The spin of five strongly repelling electrons on a seven-site cluster with 11 bonds

The seven sites have one orbital each, and the 11 bonds are 1–2–…–7, 1–3, 1–5, 1–7, 2–5 and 2–7. The Hamiltonian is H = −t Σ hᵢⱼ + U Σ nᵢ↑nᵢ↓, where hᵢⱼ = Σσ (c†ᵢσ cⱼσ + h.c.) hops along a bond. Here t = −1, so energies are in units of |t|.

This finite Hubbard model holds five electrons, and E(S) is its lowest energy with total spin S. Which spin does the ground state have at large U, and from which U on can that be proved?

Each U that suffices for the proof is rounded up, as are bounds marked ≤. Ratios come from the printed numbers.

The one-electron levels are −2.67673, −1 (twice), −0.33910, 0.65576, 1 and 3.36007. The fully polarized state fills the lowest five, for an energy of −4.3601 at any U. Let T be the hopping, P project on states with no doubly occupied site, and Q = 1 − P. At U = ∞ only PTP is left.

S | multiplets in P | in Q | lowest of T | lowest of PTP
1/2 | 105 | 385 | −8.3535 | −4.671819
3/2 | 84 | 140 | −7.6926 | −4.662225
5/2 | 21 | 0 | −4.3601 | −4.360073

The doublet wins at U = ∞, and since that state feels no repulsion, its energy E* ≈ −4.671819 is an upper bound at every U. For another spin, let γ be the height of PTP above E*, and κ the depth of T below E*, so that Q(H − E*)Q ≥ U − κ. With B = QTP, the Schur complement shows that this spin lies above E* once U > κ + ‖B(PTP − E*)⁻¹B†‖, and more crudely once U > κ + ‖B‖²/γ. For S = 3/2 the crude value is about 3.0208 + 16.12/0.009594. Keeping all of QHQ gives the exact U at which the spin passes E*. Each value is rounded up and verified (0.04 s in all), and covers every larger U. S = 5/2 has no states in Q, and stays above E*.

S | κ | γ | ‖B‖² | U that suffices: crude | with the resolvent | with all of QHQ
3/2 | 3.0208 | 0.009594 | 16.12 | 1684 | 793 | 789

So the ground state is a doublet for every U ≥ 789. The crude test asks for 2.1 times that, and the resolvent for 1.01 times. The doublet's own energy is lower at finite U, and an upper bound found at one U holds for all smaller U. Using it in place of E* extends the proof a step at a time.

from U | E(1/2) ≤ | first other spin to reach it | proved down to U
789 | −4.6834 | 3/2 | 358
358 | −4.6974 | 3/2 | 215
215 | −4.7146 | 3/2 | 145
145 | −4.7353 | 3/2 | 104
104 | −4.7604 | 3/2 | 77
77 | −4.7916 | 3/2 | 58.4
58.4 | −4.8300 | 3/2 | 45
45 | −4.8773 | 3/2 | 35.1

Together these prove S = 1/2 for all U ≥ 35.1, where we stop. Uncertified values of E(S) − E*, for the spins that depend on U, are:

U | S = 1/2 | S = 3/2
10 | −0.885 | −0.711
20 | −0.461 | −0.364
50 | −0.185 | −0.141
100 | −0.092 | −0.066
200 | −0.046 | −0.028
500 | −0.018 | −0.006
1000 | −0.009 | 0.002

Other electron numbers N < 7 go the same way.

N | E* | other S | κ | γ | ‖B‖² | U with the resolvent | with all of QHQ
2 | −4.5401 (S = 0) | 1 | −0.8634 | 0.8634 | 0.00 | 0 | 0
3 | −5.0207 (S = 1/2) | 3/2 | −0.3440 | 0.3440 | 0.00 | 0 | 0
4 | −5.3140 (S = 1) | 0 | 2.0395 | 0.0436 | 20.09 | 182 | 177
4 | the same | 2 | −0.2982 | 0.2982 | 0.00 | 0 | 0
6 | −3.3601 (S = 3) | 0 | 5.9934 | 0.3850 | 24.97 | 35.8 | 28.8
6 | the same | 1 | 5.3325 | 0.1715 | 21.81 | 51.6 | 45.5
6 | the same | 2 | 3.6767 | 0.0680 | 15.33 | 55.9 | 51.5